Ground-state bootstrap of an anharmonic well in a magnetic field

A spinless particle of unit mass and charge moves in ℝ², with ħ = 1, in a uniform field B = 3 across the plane. H = ½(p − A)² + V, with A = ½B(−y, x) and
  V = −2x² + 0.25x⁴ + 2y² + 0.5y⁴ − 0.5y³.
Bound the ground energy E₀ on both sides.

Bounds, including those on V and trial energies, are rounded outwards (lower ones down, upper ones up). Widths, growth factors and percentages come from the printed numbers, and keep two significant digits.

Expanded,
  H = 0.5p_x² + 0.5p_y² − 1.5xp_y + 1.5yp_x + 0.25x⁴ + 0.5y⁴ − 0.5y³ − 0.875x² + 3.125y².
Means are averaged over the symmetry x → −x with complex conjugation. The equations of motion are
  i[H, x] = p_x + 1.5y
  i[H, y] = p_y − 1.5x
  i[H, p_x] = 1.5p_y − x³ + 1.75x
  i[H, p_y] = −1.5p_x − 2y³ + 1.5y² − 6.25y
and stationarity gives
  O = x: ⟨p_x⟩ + 1.5⟨y⟩ = 0
  O = p_y: −1.5⟨p_x⟩ − 2⟨y³⟩ + 1.5⟨y²⟩ − 6.25⟨y⟩ = 0
  O = xy: ⟨xp_y⟩ + ⟨yp_x⟩ − 1.5⟨x²⟩ + 1.5⟨y²⟩ = 0
  O = xp_x: ⟨p_x²⟩ + 1.5⟨xp_y⟩ + 1.5⟨yp_x⟩ − ⟨x⁴⟩ + 1.75⟨x²⟩ = 0
  O = yp_y: ⟨p_y²⟩ − 1.5⟨xp_y⟩ − 1.5⟨yp_x⟩ − 2⟨y⁴⟩ + 1.5⟨y³⟩ − 6.25⟨y²⟩ = 0
No operator lowers the ground energy, so ⟨O†[H, O]⟩ ≥ 0:
  O = x − iy: −⟨xp_y⟩ + ⟨yp_x⟩ + 1.5⟨x²⟩ + 1.5⟨y²⟩ + 1 ≥ 0
  O = p_x + ip_y: −1.5⟨p_x²⟩ − 1.5⟨p_y²⟩ + ⟨x³p_y⟩ − 2⟨y³p_x⟩ + 1.5⟨y²p_x⟩ − 1.75⟨xp_y⟩ − 6.25⟨yp_x⟩ + 1.5⟨x²⟩ + 3⟨y²⟩ − 1.5⟨y⟩ + 2.25 ≥ 0
  O = p_x − ip_y: 1.5⟨p_x²⟩ + 1.5⟨p_y²⟩ − ⟨x³p_y⟩ + 2⟨y³p_x⟩ − 1.5⟨y²p_x⟩ + 1.75⟨xp_y⟩ + 6.25⟨yp_x⟩ + 1.5⟨x²⟩ + 3⟨y²⟩ − 1.5⟨y⟩ + 2.25 ≥ 0
  O = p_x − ix: −⟨p_x²⟩ + 1.5⟨xp_y⟩ − 1.5⟨yp_x⟩ − ⟨x⁴⟩ + 3.25⟨x²⟩ − 0.375 ≥ 0
  O = p_y − iy: −⟨p_y²⟩ + 1.5⟨xp_y⟩ − 1.5⟨yp_x⟩ − 2⟨y⁴⟩ + 1.5⟨y³⟩ − 3.25⟨y²⟩ − 1.5⟨y⟩ + 3.625 ≥ 0

The lowest Landau level and V ≥ −4.001, which a sum of squares proves, give E₀ ≥ −2.501. With mixed moments, H equals −2.3 + v†Gv, where the positive pivots of G's Gaussian elimination show that it is a sum of squares:
  v = (ip_y, p_x, y², x², y, ix, 1), G = [0.5, 0.4066, −0.0577, 0, 1.2, −0.75, −0.0177; 0.4066, 0.5, 0, 0, 0.75, −0.631, 0; −0.0577, 0, 0.5, 0, −0.25, 0.0807, −0.0624; 0, 0, 0, 0.25, 0, 0, −1.002; 1.2, 0.75, −0.25, 0, 3.2498, −1.772, −0.0577; −0.75, −0.631, 0.0807, 0, −1.772, 1.129, 0.0248; −0.0177, 0, −0.0624, −1.002, −0.0577, 0.0248, 4.131], pivots ≈ 0.50, 0.17, 0.48, 0.25, 0.064, 0.0014, 0.10
So E₀ ≥ −2.3.

By themselves, squares O†O with O above weight 2 add nothing, since their leading terms can't cancel. They count in the rows that impose both ⟨O†O⟩ ≥ 0 and ⟨O†[H, O]⟩ ≥ 0. The weights are 1 for x and y and 2 for each momentum. The table has the least and greatest ⟨H⟩ that the constraints allow, for all O up to a weight, from exactly checked semidefinite duals. The width between them is relative to E₀ − min V ≈ 2.85.

constraints | free moments | lower | upper | width | seconds
squares only | 16 | −2.19 | none | — | 0.01
both, weight 2 | 13 | −2.19 | 0.57 | 0.97 | 0.03
both, weight 3 | 27 | −1.231 | 0.54 | 0.62 | 0.07
both, weight 4 | 43 | −1.1570 | −0.99 | 0.059 | 0.3
both, weight 5 | 70 | −1.154734 | −1.15366 | 3.8×10⁻⁴ | 2
both, weight 6 | 99 | −1.1546422 | −1.154585 | 2.0×10⁻⁵ | 11
both, weight 7 | 143 | −1.15463507 | −1.154585 | 1.8×10⁻⁵ | 48

A trial state with 46 oscillator states a mode gives E₀ ≤ −1.15463477. With constraints left out at weight 5, each bound's distance from the opposite end of the best interval, [−1.15463507, −1.15463477], grows by the factor in brackets:

restriction | lower | upper
momenta appear in no product | −1.38 (×2300) | 0.54 (×1700)
no product of two momenta | −1.1583 (×37) | −1.067 (×90)
no O above weight 2 mixes variables | −1.1646 (×100) | −0.68 (×490)
⟨O†[H, O]⟩ ≥ 0 only to weight 4, stationarity kept | −1.1570 (×24) | −0.99 (×170)
⟨O†O⟩ only to weight 4 | −1.15490 (×2.7) | −1.1454 (×9.5)

With ⟨H⟩ at most the trial state's energy, the constraints bound other means, beside uncertified values.

mean of | certified at weight 5 | an optimum with squares only
L = xp_y − yp_x | [5.2647, 5.2681] | 5.40
x² + y² | [3.8647, 3.8665] | 4.15
y | [0.05477, 0.05486] | 0.044
x² − y² | [3.4782, 3.4795] | 3.86
(x² + y²)² | [17.3238, 17.3329] | 17.21

The trial states (x + iy)ᵐ exp(−(x² + y²)/4v) have energies
  m = 0: 0.25/v + 2.25v + 2.25v² ≤ 1.698 at v = 0.27
  m = 1: 0.5/v − 1.5 + 4.5v + 6.75v² ≤ 2.047 at v = 0.25
At B = 0, weight 5 and a trial state put the ground energy in [−1.5948, −1.5934], so the diamagnetic shift is in [0.43876, 0.44017]. Keeping the zero-field state adds B²⟨x² + y²⟩/8 ≈ 4.28, which is 870% above the shift's upper bound. In other fields, at weight 5:

B | E₀ | ⟨xp_y − yp_x⟩
1.5 | [−1.4745, −1.4708] | [2.560, 2.579]
4.5 | [−0.69505, −0.69463] | [8.0721, 8.0740]
6 | [−0.14427, −0.14412] | [10.9558, 10.9566]